Quantum Max Cut on a 3-regular graph with 10 vertices and 15 edges

On 10 qubits, hᵢⱼ = (1 − SWAPᵢⱼ)/2 projects on a singlet. Bound the top eigenvalue λ of Σ hᵢⱼ over the 15 edges 1–2, 1–3, 1–5, 2–3, 2–7, 3–4, 4–5, 4–9, 5–6, 6–7, 6–10, 7–8, 8–9, 8–10, 9–10.

Bounds are rounded outwards (lower ones down, upper ones up). Percentages come from the printed bounds, and the share of λ that the matching achieves is rounded down.

Any state's score bounds λ from below. A maximum cut, {1,2,4,6,8} | {3,5,7,9,10}, misses 1–2, 9–10, and scores 13/2 as a product state. Singlets on the matching 1–5, 2–3, 4–9, 6–10, 7–8 leave 1/4 on the other edges, and score 5 + 10/4 = 7.5.

From above, a star of d edges has Σh ≤ (d+1)/2, so the positive parts of 2⟨h⟩ − 1 form a fractional matching. Its dual, yᵢ + yⱼ ≥ 1 with y = 1/2 on every vertex, gives λ ≤ (15 + 5)/2 = 10.

Squares of Hermitian operators are nonnegative, and expand by h² = h and {hᵢⱼ, hᵢₖ} = (hᵢⱼ + hᵢₖ − hⱼₖ)/2. Images are under (1 10)(2 9)(3 8)(4 7)(5 6).
  (9 − 7h₁,₅ − 2h₄,₅ − 3h₅,₆)² = 81 − 59.5h₁,₅ − 22h₄,₅ − 31.5h₅,₆ − 7h₁,₄ − 10.5h₁,₆ − 3h₄,₆, weight 7, 2 images
  (10 − 8h₁,₅ − 3(h₄,₅ + h₅,₆))² = 100 − 72h₁,₅ − 34.5(h₄,₅ + h₅,₆) − 12(h₁,₄ + h₁,₆) − 4.5h₄,₆, weight 7, 2 images
  (7 − 4(h₂,₇ + h₇,₈) − 2h₆,₇)² = 49 − 28(h₂,₇ + h₇,₈) − 16h₆,₇ − 4(h₂,₆ + h₆,₈) − 8h₂,₈, weight 33, 2 images
  (3 − 2(h₁,₂ + h₁,₃ + h₂,₃))² = 9 − 6(h₁,₂ + h₁,₃ + h₂,₃), weight 154, 2 images
The weighted sum is ≥ 0, with constant 2×7×81 + 2×7×100 + 2×33×49 + 2×154×9 = 8540. Dropping non-edges, each coefficient of −h should reach 924:
  1–2, 9–10: 154×6 = 924
  1–3, 8–10: 154×6 = 924
  1–5, 6–10: 7×59.5 + 7×72 = 920.5, short by 3.5 each
  2–3, 8–9: 154×6 = 924
  2–7, 4–9: 33×28 = 924
  3–4, 7–8: 33×28 = 924
  4–5, 6–7: 7×22 + 7×34.5 + 33×16 = 923.5, short by 0.5 each
  5–6: 2×7×31.5 + 2×7×34.5 = 924
Since h ≤ 1, λ ≤ (8540 + 8)/924 < 9.2511.

Diagonalization certifies 8.67317 ≤ λ ≤ 8.67318. Measured from the lower end, the stars are 15% off and these squares 6.7%. At level k of a hierarchy, a semidefinite program finds the best sum of squares of degree-k polynomials in Paulis or swaps:
  Pauli level 1 (25 moments): λ ≤ 12.1523, 40% off
  swap level 1 (355 moments): λ ≤ 8.8649, 2.2% off
  Pauli level 2 (355 moments, 0.2 s): λ ≤ 8.7247, 0.59% off
  swap level 1 plus products of two edges (1277 moments, 2 s): λ ≤ 8.67318, <0.001% off

Uncertified ⟨h⟩ at swap level 1 (in brackets, the top eigenstate), for one edge of each symmetry class: 0.26 (0.13) on 1–2, 0.59 (0.62) on 1–3, 0.79 (0.81) on 1–5, 0.61 (0.64) on 2–3, 0.74 (0.73) on 2–7, 0.64 (0.61) on 3–4, 0.53 (0.56) on 4–5, 0.55 (0.49) on 5–6.

Total spin 5 scores 0. For each lower total spin S, the top eigenvalue, and its bound from swap level 1 with ⟨hS²⟩ = S(S+1)⟨h⟩ imposed:
  S = 4, irrep [9,1], dimension 10 − 1 = 9: 2.728; bound 2.837
  S = 3, irrep [8,2], dimension 45 − 10 = 35: 5.166; bound 5.414
  S = 2, irrep [7,3], dimension 120 − 45 = 75: 6.931; bound 7.278
  S = 1, irrep [6,4], dimension 210 − 120 = 90: 8.212; bound 8.467
  S = 0, irrep [5,5], dimension 252 − 210 = 42: 8.673; bound 8.852
Only S = 0 has a bound reaching λ.

By the printed squares alone, the matching achieves 7.5/9.2511 ≥ 81.0% of λ.